Bazley's bounds for two electrons on a sphere

Two electrons on the surface of a sphere in ℝ³ have H = −½(∇₁² + ∇₂²) + V, with V = 8/r along the chord r, for unit radius. For a radius of 8 bohr the energy is E/64 hartree. E is the second level of symmetry ³Pᵉ, whose states are functions of r times x₁y₂ − x₂y₁.

Bounds are rounded outwards (lower ones down, upper ones up). Gaps and other percentages come from the printed numbers.

Write the state as f(r) times the free state with orbital momenta 1 and 1. On f, H = 2 + K + V, and means ⟨…⟩ have the weight r³(4 − r²) on [0, 2]. Here Krᵏ = ¼k(k + 6) rᵏ − k(k + 2) rᵏ⁻², so Kr² = −8 + 4r² and Kr⁴ = −24r² + 10r⁴. ⟨Krᵏ⟩ = 0 and ⟨r⟩ = 48/35 give ⟨r⁻¹⟩ = 4/5, ⟨r²⟩ = 2, ⟨r³⟩ = 64/21, ⟨r⁴⟩ = 24/5, ⟨r⁵⟩ = 256/33, ⟨r⁶⟩ = 64/5, ⟨r⁷⟩ = 3072/143, ⟨r⁸⟩ = 256/7 and ⟨r⁹⟩ = 4096/65.

K has eigenfunctions f₀ = 1, f₁ = 1 − (1/2)r² and f₂ = 1 − (5/4)r² + (5/16)r⁴, at 0, 4 and 10, and ⟨f₁²⟩ = ⟨1 − r² + (1/4)r⁴⟩ = 1 − 2 + 6/5 = 1/5 and ⟨f₂²⟩ = ⟨1 − (5/2)r² + (35/16)r⁴ − (25/32)r⁶ + (25/256)r⁸⟩ = 1 − 5 + 21/2 − 10 + 25/7 = 1/14. If P projects on the first n, Schwarz's inequality gives Bazley's V ≥ P(PV⁻¹P)⁻¹P. K plus this smaller operator is an n × n matrix with all other levels untouched, so its levels are lower bounds. V⁻¹ = r/8 needs
⟨f₀|r|f₀⟩ = ⟨r⟩ = 48/35
⟨f₀|r|f₁⟩ = ⟨r − (1/2)r³⟩ = 48/35 − 32/21 = −16/105
⟨f₁|r|f₁⟩ = ⟨r − r³ + (1/4)r⁵⟩ = 48/35 − 64/21 + 64/33 = 304/1155
⟨f₀|r|f₂⟩ = ⟨r − (5/4)r³ + (5/16)r⁵⟩ = 48/35 − 80/21 + 80/33 = −16/1155
⟨f₁|r|f₂⟩ = ⟨r − (7/4)r³ + (15/16)r⁵ − (5/32)r⁷⟩ = 48/35 − 16/3 + 80/11 − 480/143 = −688/15015
⟨f₂|r|f₂⟩ = ⟨r − (5/2)r³ + (35/16)r⁵ − (25/32)r⁷ + (25/256)r⁹⟩ = 48/35 − 160/21 + 560/33 − 2400/143 + 80/13 = 464/5005.
Normalized, V⁻¹ ≈ [[0.1714, −0.04259, −0.006479], [−0.04259, 0.1645, −0.04792], [−0.006479, −0.04792, 0.1622]], which is inverted before rounding.
For n = 2, inverting and adding K gives [[6.234, 1.614], [1.614, 10.497]], with second eigenvalue 8.3655 + √(2.1315² + 1.614²) ≈ 11.039. Merging all its eigenvalues, 5.692 and 11.039, with the untouched 10, 18, … leaves E − 2 ≥ 10.000.
For n = 3, inverting and adding K gives [[6.3293, 1.8736, 0.8062], [1.8736, 11.2059, 2.2032], [0.8062, 2.2032, 16.8468]], with second eigenvalue 10.915 < 18, so E − 2 ≥ 10.915.

From above, ⟨1/r − (1/2)r⟩ = 4/5 − 24/35 = 4/35 and ⟨1/r − r + (1/4)r³⟩ = 4/5 − 48/35 + 16/21 = 4/21 give the Ritz matrix [[6.40000, 2.04441], [2.04441, 11.61905]], with second eigenvalue 9.009525 + √(2.609525² + 2.04441²) ≈ 12.325. Here are the bounds on E − 2, with gaps relative to V's shift of this level, about 6.93.
n | lower | upper | gap
2 | 10.000 | 12.325 | 34%
3 | 10.915 | 10.943 | 0.40%
4 | 10.920 | 10.933 | 0.19%
8 | 10.9262 | 10.9278 | 0.023%
16 | 10.92726 | 10.92745 | 0.0027%
32 | 10.927399 | 10.927422 | 0.00033%
The last step divides the gap by 0.0027/0.00033 ≈ 8.2 ≈ 2^3.0, and 92% of the rest is the lower bound's, measured from the middle of the final enclosure. Even functions miss the cusp f′(0)/f(0) = 8/3. Inner projections and Rayleigh–Ritz on 6 powers of r, odd ones included (20 ms), give 10.9274202593 ≤ E − 2 ≤ 10.9274202656. Altogether 12.9274202593 ≤ E ≤ 12.9274202656.